Stark shift of singlet HCCl at 120 kV/cm

Treat singlet HCCl as a rigid rotor with principal axes a, b and c, ignoring nuclear spin. Its calculated dipole (B3LYP/def2-TZVPPD) is 0.58 D along the a axis and 1.43 D along the b axis. With no angular momentum about the field, a state is a function of the field's direction n = (x, y, z) in the frame (a, b, c). In GHz, with its rounded rotational constants, a coupling of 0.5034 per D·kV/cm and L = −i n×∇ on the unit sphere,

H = 476.5 L_x² + 18.02 L_y² + 17.37 L_z² − 35x − 86.4y.

Bound its lowest eigenvalue E, and how well 120 kV/cm orients the dipole. All claims are about this model, not about experiment.

Bounds, including derived ones and any figure marked "at least", are rounded outwards (lower ones down, upper ones up), and the field term's minimum is rounded down. Gaps and percentages come from the printed bounds.

The field term alone gives E ≥ −93.2200. To use the kinetic energy, take Barta's bound E ≥ min Hψ/ψ with ψ = exp(k·n). The linear part of this local energy is (35.39k_x − 35)x + (493.87k_y − 86.4)y, when k_z = 0, and the rest is −476.5(n×k)_x² − 18.02(n×k)_y² − 17.37(n×k)_z². Cancelling the linear part, with k ≈ (0.989, 0.175, 0), proves E ≥ −32.3. The better choice k = (0.55, 0.16, 0) has

Hψ/ψ ≈ −15.536x − 7.381y − 0.445x² + 3.057xy − 5.254y² − 17.649z².

Add 17.65(x² + y² + z² − 1), which is zero, and complete the squares:

17.21(x + 0.08884y − 0.4515)² + 12.26(y − 0.2447)² + 0.00055z² − 21.891.

Done in exact fractions, this gives E ≥ −21.90.

From above, k = (0.78, 0.17, 0) has |⟨n⟩| = coth 2|k| − 1/(2|k|) = 0.459267, with |k| = 0.798311, and energy (0.459267/0.798311)(17.695·0.78² + 246.935·0.17² − 35·0.78 − 86.4·0.17). Hence E ≤ −13.85.

For a convergent ladder, keep the spherical harmonics up to J, and within the rest replace the field term by its minimum, about −93.2200. That lowers H and leaves only shell J + 1 coupled; higher shells lie above 17.37(J + 2)(J + 3) − 93.2200. At J = 0 the coupled levels solve E = −35²/[3(−57.83 − E)] − 86.4²/[3(400.65 − E)], the rest of shell 1 lies at 401.30, and the bound is the least of all these.

J | lower | Ritz (upper) | gap/|E| | time
0 | −65 | 0 | 464% | 6 ms
1 | −15.2 | −13.2 | 14% | 7 ms
2 | −14.0133 | −14.0050 | 0.059% | 7 ms
3 | −14.012227 | −14.012193 | 0.00024% | 7 ms
4 | −14.012220 | −14.012219 | 7.1×10⁻⁶% | 7 ms

So the exponentials miss E by 56% from below and 1.2% from above, and the ladder passes them at J = 1 and J = 2. Second-order perturbation theory, −(35²/35.39 + 86.4²/493.87)/3 = −16.58, is too low by at least 2.5. Harmonic libration about the field, with quanta 56.91 and 277.1, gives half their sum less 93.2200, or 73.79, too high by at least 87. Taken alone, the dipole along a gives [−9.6741, −9.6740] and the dipole along b gives [−5.0414, −5.0413]; their sum is too low by at least 0.70.

E is concave in the field, and its slope against the relative field is −√(35² + 86.4²)⟨cos⟩, for the angle between dipole and field. At 118.8 and 121.2 kV/cm it is at least −13.7674 and −14.2586, against at most −14.0122 midway. So (−13.7674 + 14.0122)/0.01 ≤ √(35² + 86.4²)⟨cos⟩ ≤ (−14.0122 + 14.2586)/0.01, and for singlet HCCl ⟨cos⟩ lies in [0.2626, 0.2644]. The last Ritz state has ⟨n⟩ = (0.452, 0.101, 0), uncertified, for a dipole along (0.375, 0.927, 0). The next eigenvalue of this H, 35.39 above E without a field, lies in [36.70716, 36.70718] by the last row's matrices, which is 50.7193 to 50.7194 above it.

Gaps and ratios use the printed bounds unless stated. Intermediate decimals and uncertified values are each rounded from full precision. The comparisons with E use the table's best bounds, which are tighter than the worked exponentials'.